Bounds on the magnetization of the Hubbard model on the diamond chain with flux π at n = 7/9

Spin-½ electrons move on an infinite one-dimensional lattice with sites A, B and C in each cell. Each cell's bonds, with the far end's cell offset in brackets, are A–B, A–C, B–A(1), with t = 1; C–A(1), with t = −1. Coordination numbers are 4 for A, and 2 for B and C.

  H = −Σ_bonds t T_ij + Σ_sites U d_i,

with T_ij = Σ_σ (c†_iσ c_jσ + h.c.), n_i = n_i↑ + n_i↓ and d_i = n_i↑ n_i↓. Here U = 2. There are n = 7/9 electrons per site, or 7/3 per cell. Let m be twice the total Sᶻ per site, and e(m) the lowest energy per site at that m. How large can m be in a ground state, with and without a field term −b m?

Bounds are rounded outwards (lower ones down, upper ones up), the lines' intercepts down and trial values Φ up; a tiny safety margin can shift even round values. Percentages come from the printed numbers, and the percentage of saturation is rounded up.

Lower bounds come from Anderson's argument. In a symmetry-averaged state equivalent terms have equal means, so one cell of H − μ Σ n_i − 2bSᶻ has the same mean as any cluster operator h with the same total coefficient for each type of term. That mean is at least the lowest level of h over all particle numbers. The equivalent sites are B ~ C. Symmetries may change signs of c, so within a type a hopping on a bond of opposite t counts with a minus sign. The coefficients are optimized on the sites A0 B0 C0 A1, and then on A0 B0 C0 A1 B1 C1 A2, there with T_ij and S_i·S_j allowed on further pairs (S_i the spin at i), in 8 s a point. Sites are named by position, so B1 is site B of cell 1. Upper bounds are from matrix-product states of bond dimension up to 56. The gap between the two is given relative to the energy 1.079 that the lowest trial state gains over uncorrelated sites, filled at random so as to minimize just the on-site terms. These have energy 0.

At m = 1/9, with sites numbered from 1 as listed, the coefficients on four sites, at μ = −1.055 and b = 0, round to
  h = −T_12 − T_13 − T_24 + T_34 + d_1 + d_4 + 2 d_2 + 2 d_3 + 0.527 n_1 + 0.528 n_4 + 1.055 n_2 + 1.055 n_3.
With 0, 1, 2, … electrons the lowest levels are about 0.00, −0.65, −1.29, −1.366, −1.366, 1.55, 4.53, 8.43, 12.33. The proved minimum gives e ≥ [−1.3665 − 1.055 × 7/3]/3 ≥ −1.277. A separate certificate, not shown, has less rounded coefficients, and its own minimum over all particle numbers gives −1.276.

At m = 2/3, the coefficients on four sites, at μ = 0.42 and b = 1.58, round to
  h = −T_12 − T_13 − T_24 + T_34 + d_1 + d_4 + 2 d_2 + 2 d_3 − 0.21 n_1 − 0.21 n_4 − 0.42 n_2 − 0.42 n_3 − 1.58 Sᶻ_1 − 1.58 Sᶻ_4 − 3.16 Sᶻ_2 − 3.16 Sᶻ_3.
The levels are about 0.00, −3.00, −6.000, −6.000, −6.000, −5.25, −4.50, −0.51, 3.48. The proved minimum gives e ≥ [−6.0001 + 0.42 × 7/3 + 1.58 × 2]/3 ≥ −0.621. A separate certificate with less rounded coefficients gives −0.620.

The table's other lower bounds, including all those on 7 sites, come from separate certificates that are not shown. Unless stated otherwise, what follows uses the better lower bound in each row. Full polarization is m = 7/9. Each certificate holds at every m, as a line of slope b below e(m).
m | lower bound, 4 sites | lower bound, 7 sites | upper bound | gap | the better bound's line
0 | −1.276 | −1.111 | −1.078 | 3.1% | −1.111
1/9 | −1.276 | −1.111 | −1.079 | 3.0% | −1.112 + 0.008m
1/3 | −1.146 | −1.028 | −0.927 | 9.4% | −1.279 + 0.752m
4/9 | −0.971 | −0.929 | −0.849 | 7.4% | −1.451 + 1.173m
5/9 | −0.796 | −0.782 | −0.771 | 1.0% | −1.621 + 1.51m
2/3 | −0.620 | −0.614 | −0.608 | 0.56% | −1.626 + 1.517m
7/9 | −0.445 | −0.445 | −0.444 | 0.093% | –
At full polarization any large enough b will do, so no line is listed.

Without a field, no line may lie above a trial energy at the ground state's m. Here the state with m = 1/9 reaches −1.079, so m ≤ (−1.079 + 1.279)/0.752 ≤ 0.27. That is 35% of saturation at most. By convexity and spin reversal e(0) is the minimum, so full polarization costs at least −0.445 + 1.079 = 0.634 and at most −0.444 + 1.111 = 0.667 per site. To beat the state with m = 5/9, saturation needs b ≥ (−0.445 + 0.771)/(2/9) ≥ 1.467.

In a field, m minimizes e − bm. A line a + sm and a trial value Φ of e − bm then require a + (s − b)m ≤ Φ.
  At b = 0.3 the state with m = 1/9 reaches −1.112, so m ≤ (−1.112 + 1.279)/(0.752 − 0.3) ≤ 0.37.
  At b = 0.6 the state with m = 1/9 reaches −1.145, so m ≥ (−1.145 + 1.111)/(0 − 0.6) ≥ 0.05 and m ≤ (−1.145 + 1.621)/(1.51 − 0.6) ≤ 0.53.
  At b = 0.9 the state with m = 5/9 reaches −1.271, so m ≥ (−1.271 + 1.112)/(0.008 − 0.9) ≥ 0.17 and m ≤ (−1.271 + 1.621)/(1.51 − 0.9) ≤ 0.58.
  At b = 1.2 the state with m = 5/9 reaches −1.437, so m ≥ (−1.437 + 1.279)/(0.752 − 1.2) ≥ 0.35 and m ≤ (−1.437 + 1.621)/(1.51 − 1.2) ≤ 0.60.

Convexity also brackets the field that holds a given m between chords (lower limits under 0.01 are left out):
  m = 1/9: b ≤ (−0.771 + 1.111)/(4/9) ≤ 0.77
  m = 1/3: b ≥ (−1.028 + 1.079)/(2/9) ≥ 0.22 and b ≤ (−0.771 + 1.028)/(2/9) ≤ 1.16
  m = 4/9: b ≥ (−0.929 + 1.079)/(1/3) ≥ 0.45 and b ≤ (−0.771 + 0.929)/(1/9) ≤ 1.43
  m = 5/9: b ≥ (−0.782 + 1.079)/(4/9) ≥ 0.66 and b ≤ (−0.444 + 0.782)/(2/9) ≤ 1.53
  m = 2/3: b ≥ (−0.614 + 0.771)/(1/9) ≥ 1.41 and b ≤ (−0.444 + 0.614)/(1/9) ≤ 1.53